Casimir inequalities for a spin-(1, 1, ½, ½) Heisenberg strip with four sites, one pentagon and one pendant spin per cell

Each cell n ∈ ℤ has spins aₙ, bₙ, cₙ and dₙ of lengths 1, 1, ½ and ½ (ħ = 1), and

H = Σₙ [aₙ·bₙ + aₙ·dₙ + cₙ·aₙ₊₁ + aₙ·aₙ₊₁ + dₙ·cₙ₊₁].

Bound the ground-state energy per cell, e, in exact rationals by adding angular momenta.

Bounds and percentage ranges are rounded outwards (lower ends down, upper ends up), but a fraction's decimal after ≈ is rounded to the nearest. The gap and percentages come from the printed bounds.

Averaged over n, let x = ⟨aₙ·bₙ⟩, y = ⟨aₙ·dₙ + cₙ·aₙ₊₁⟩/2, z = ⟨aₙ·aₙ₊₁⟩ and u = ⟨dₙ·cₙ₊₁⟩, so that e = x + 2y + z + u. A block here is two groups of spins, with one coupling inside each and one between them. The pairs in a group of total length A add up to [A(A + 1) − Σs(s + 1)]/2, and groups of lengths A ≥ B have a scalar product in [−B(A + 1), AB]. A block's lowest level, averaged over its images under the lattice's symmetries, is a linear inequality on the means, and a linear program combines these.

Single bonds give x ≥ −2, y ≥ −1, z ≥ −2 and u ≥ −3/4, so e ≥ −2 − 2 − 2 − 3/4 = −27/4 = −6.75.

Blocks of three spins:
- a₁·(b₁ + a₂) ≥ −1×(2 + 1), so x + z ≥ −3 (the last optimum had −4).
- c₂·(d₁ + a₃) ≥ −½×(3/2 + 1), so y + u ≥ −5/4 (was −7/4).
Then e = (x + z) + y + (y + u) ≥ −3 − 1 − 5/4 = −21/4 = −5.25. An optimal point is x = −3/2, y = −1, z = −3/2, u = −1/4.

Blocks of four spins:
- a₂·(c₁ + b₂ + d₂) ≥ −1×(2 + 1), so x + 2y ≥ −3 (was −7/2).
- a₂·(a₁ + b₂ + a₃) ≥ −1×(3 + 1), so x + 2z ≥ −4 (was −9/2).
Then e = (1/2)(x + 2y) + (1/2)(x + 2z) + (y + u) ≥ −3/2 − 2 − 5/4 = −19/4 = −4.75. An optimal point is x = −2, y = −1/2, z = −1, u = −3/4. Such blocks of five or six gain nothing in x, y, z and u alone.

Bring in the uncoupled p = ⟨aₙ·cₙ + dₙ·aₙ₊₁⟩/2, q = ⟨bₙ·dₙ + cₙ·bₙ₊₁⟩/2 and r = ⟨aₙ·bₙ₊₁ + bₙ·aₙ₊₁⟩/2, which must cancel in the end:
- a₂·(c₁ + b₂ + d₂ + a₃) ≥ −1×(3 + 1), so x + 2y + z ≥ −4.
- With b₁ + d₁ + a₂ of length ½, 3/2 or 5/2, 5 a₁·(b₁ + d₁ + a₂) + 2 (b₁·d₁ + b₁·a₂ + d₁·a₂) is at least −5 − 4 = −9, −25/2 − 1 = −27/2 or −35/2 + 4 = −27/2, so 5x + 5y + 5z + 2p + 2q + 2r ≥ −27/2.
- With d₁ + c₂ of length 0 or 1, −a₂·(d₁ + c₂) + d₁·c₂ is at least 0 − 3/4 = −3/4 or −1 + 1/4 = −3/4, so u − 2p ≥ −3/4.
- With d₁ + a₂ of length ½ or 3/2, −3 b₁·(d₁ + a₂) + 2 d₁·a₂ is at least −3/2 − 2 = −7/2 or −9/2 + 1 = −7/2, so 2p − 3q − 3r ≥ −7/2.
Then e = (1/4)(x + 2y + z) + (3/20)(5x + 5y + 5z + 2p + 2q + 2r) + (3/4)(y + u) + (1/4)(u − 2p) + (1/10)(2p − 3q − 3r) ≥ −1 − 81/40 − 15/16 − 3/16 − 7/20 = −9/2 = −4.5. An optimal point is x = −3/2, y = −3/4, z = −1, u = −1/2, p = 1/8, q = 5/12, r = 5/6.

All two-group blocks of up to six among nine consecutive spins (ordered a₁, b₁, c₁, d₁, a₂, …), with 21 unknowns, give e ≥ −4.2657 from 18 inequalities, a separate certificate that is not printed. The uncoupled p, q and r were picked with hindsight, by trying subsets of the means in this program's certificate.

From above, take products of blocks in which two groups at full length are coupled to their least total spin. The projection theorem gives the moments, and a bond between blocks has their product. Periods of 1 and 2 cells were searched.
- Single spins, repeated every two cells: point a₁, c₁, b₂, d₂ up and b₁, d₁, a₂, c₂ down. Then x = −1, y = −1/2, z = −1 and u = 1/4, so e ≤ −11/4 = −2.75.
- Pairs: nothing lower was found.
- Up to five spins, repeated every two cells: couple c₁ + b₂ + d₂ (spin 2) with a₂ to total spin 1, pointing down, so that, for example, ⟨a₂·b₂⟩ = −3/2, ⟨c₁·a₂⟩ = −3/4, ⟨bᶻ₂⟩ = −3/4, ⟨cᶻ₁⟩ = −3/8 and ⟨aᶻ₂⟩ = 1/2; likewise c₂ + b₃ + d₃ with a₃, pointing up. Then x = −3/2, y = −3/4, z = −1/4 and u = 9/64, so e ≤ −199/64 ≈ −3.1094.

Numerically, locally translation-invariant density matrices on 9 spins certify e ≥ −3.853 (2 s for the best cluster tried), and a matrix-product state of bond dimension 32 certifies e ≤ −3.713 (4 s). The gap between the rational bounds −4.2657 (from all two-group blocks) and −199/64 is 1.16, about 31% of |e| ≈ 3.713. By the numerical bounds, the rational lower bound's own error is 35 to 48% of that gap.

The matrix-product state has x = −1.552, y = −0.459, z = −0.748, u = −0.497, p = 0.077, q = 0.373 and r = 0.614 (uncertified). Its excess over −9/2 is the sum of each inequality's slack times its multiplier:

inequality | slack | multiplier | product
x + 2y + z ≥ −4 | 0.782 | 1/4 | 0.196
5x + 5y + 5z + 2p + 2q + 2r ≥ −27/2 | 1.833 | 3/20 | 0.275
y + u ≥ −5/4 | 0.294 | 3/4 | 0.221
u − 2p ≥ −3/4 | 0.099 | 1/4 | 0.025
2p − 3q − 3r ≥ −7/2 | 0.693 | 1/10 | 0.069

These products, from the rounded means, add up to 0.786.